Rydberg blockade on a 13-site patch of the kagome lattice, at detuning Δ = 3

13 atoms sit on a triangular grid of spacing 1 (dots are empty):
   .   1   .   2
 3   4   5   6   7
   8   .   9   .
10  11  12  13   .
A radius of 2.3 blockades 48 pairs. No such pair may be doubly excited. In units of half the Rabi frequency, H = −Σ σˣᵢ − Δk on the allowed configurations, where k counts excited atoms and Δ = 3. Bound the lowest energy E₀.

Bounds, including those on Hψ/ψ, ⟨k⟩ and the cliques' levels, are rounded outwards (lower ones down, upper ones up). Widths come from the printed bounds.

Keeping the blockade only inside the cliques {1,2}, {3}, {4,8,10,11,12}, {5,6,7,9,13} enlarges the space, which can only lower the energy. Each clique is then a superatom whose drive grows as √size, with lowest level −(3 + √(9 + 4×5))/2 > −4.193, −(3 + √(9 + 4×2))/2 > −3.562 and −(3 + √(9 + 4×1))/2 > −3.303, so E₀ ≥ −2×4.193 − 3.562 − 3.303 = −15.251.

Off-diagonal elements are ≤ 0, so E₀ ≥ min Hψ/ψ for any ψ > 0 (Barta). The N(k) configurations with k excitations leave at most F(k) atoms free to be excited. Take ψ = 0.94ᵏ. Then Hψ/ψ (last column) is lowest for an excited set that leaves the most free:
k | N | such a set | its free atoms | F | −k/0.94 − 3k − 0.94F ≥
0 | 1 | {} | {1…13} | 13 | −12.22
1 | 13 | {2} | {3,4,8,10,11,12,13} | 7 | −10.65
2 | 30 | {2,13} | {3,4,8,10} | 4 | −11.89
3 | 10 | {1,7,10} | {} | 0 | −12.2
So this ψ gives E₀ ≥ −12.22. From above, ψ = 2.5ᵏ weights the rows by N×6.25ᵏ ≈ 1, 81.3, 1172, 2441. The unrounded weights give ⟨k⟩ ≥ 2.638, so E₀ ≤ −(3 + 2/2.5)⟨k⟩ ≤ −10.02.

Now let ψ be any function of k. Barta gives E₀ ≥ −11.92 if every ratio r(k) = ψ(k+1)/ψ(k) has F(k)r(k) ≤ 11.92 − 3k − k/r(k−1). Rounding each down:
  r(0) = 11.92/13 → 0.916
  r(1) = (11.92 − 3 − 1/0.916)/7 → 1.118
  r(2) = (11.92 − 6 − 2/1.118)/4 → 1.032
and finally 11.92 − 9 − 3/1.032 ≈ 0.013 ≥ 0. This is a tridiagonal eigenproblem with squared off-diagonals (k+1)F(k) = 13, 14, 12. Rayleigh's upper bound replaces F(k) by its mean (k+1)N(k+1)/N(k), giving 13, 2²×30/13 ≈ 9.23, 3²×10/30 ≈ 3.00.

Or each excited atom brings its own factor:
atoms | neighbours | factor | true occupation ≈
2 | 2: {1,5,6,7,9} | 1.36 | 0.70
7 | 7: {2,5,6,9,13} | 1.36 | 0.12
10 | 10: {3,4,8,11,12} | 0.91 | 0.27
3 | 3: {1,4,5,8,10,11} | 1.05 | 0.24
13 | 13: {5,6,7,9,11,12} | 1.36 | 0.70
1 | 1: {2…6,8,9} | 1.25 | 0.15
6 | 6: {1,2,4,5,7,9,12,13} | 0.22 | 0.001
8 | 8: {1,3,4,5,9,10,11,12} | 0.86 | 0.12
11 | 11: {3,4,5,8,9,10,12,13} | 0.91 | 0.02
12 | 12: {4,5,6,8,9,10,11,13} | 1.05 | 0.11
4 | 4: {1,3,5,6,8…12} | 0.86 | 0.12
9 | 9: {1,2,4…8,11,12,13} | 0.22 | 0.001
5 | 5: {1,2,3,4,6,7,8,9,11,12,13} | 0.22 | 0.001
Of the 54 configurations, none is worse than the first of these three:
  {6,8} excited, none free: −6 − 1/0.22 − 1/0.86 ≥ −11.709
  {9,10} excited, none free: −6 − 1/0.22 − 1/0.91 ≥ −11.645
  {6,11} excited, none free: −6 − 1/0.22 − 1/0.91 ≥ −11.645
So E₀ ≥ −11.709, against −12.22 with one factor.

Barta's and Rayleigh's bounds, each optimized separately, with parameters counted after symmetry and widths relative to the 1.7227 that driving provably gains below −9:
  ψ(k), from the two tridiagonal eigenvalues (3 parameters): [−11.9117, −10.1588], 102%
  a factor per excited atom (13 parameters): [−11.6353, −10.6605], 57%
  × a function of k (15 parameters): [−11.1803, −10.6632], 30%
  × a factor per free atom (28 parameters): [−10.7563, −10.7190], 2.2%
  × pair factors at distance 2 in the blockade graph (46 parameters): [−10.7457, −10.7215], 1.4%
  eigenvector (all 54 configurations): [−10.7228, −10.7227]

Eigenvectors also give E₀ ≥ −10.0905 at Δ = 2.75 and −11.3692 at 3.25. By concavity in Δ, the ground state's ⟨k⟩ lies between 4(10.7227 − 10.0905) = 2.5288 and 4(11.3692 − 10.7227) = 2.586. So a measurement finds one of the 10 maximum independent sets with probability ≥ ⟨k⟩ − 2 ≥ 0.5288 (numerically 0.63).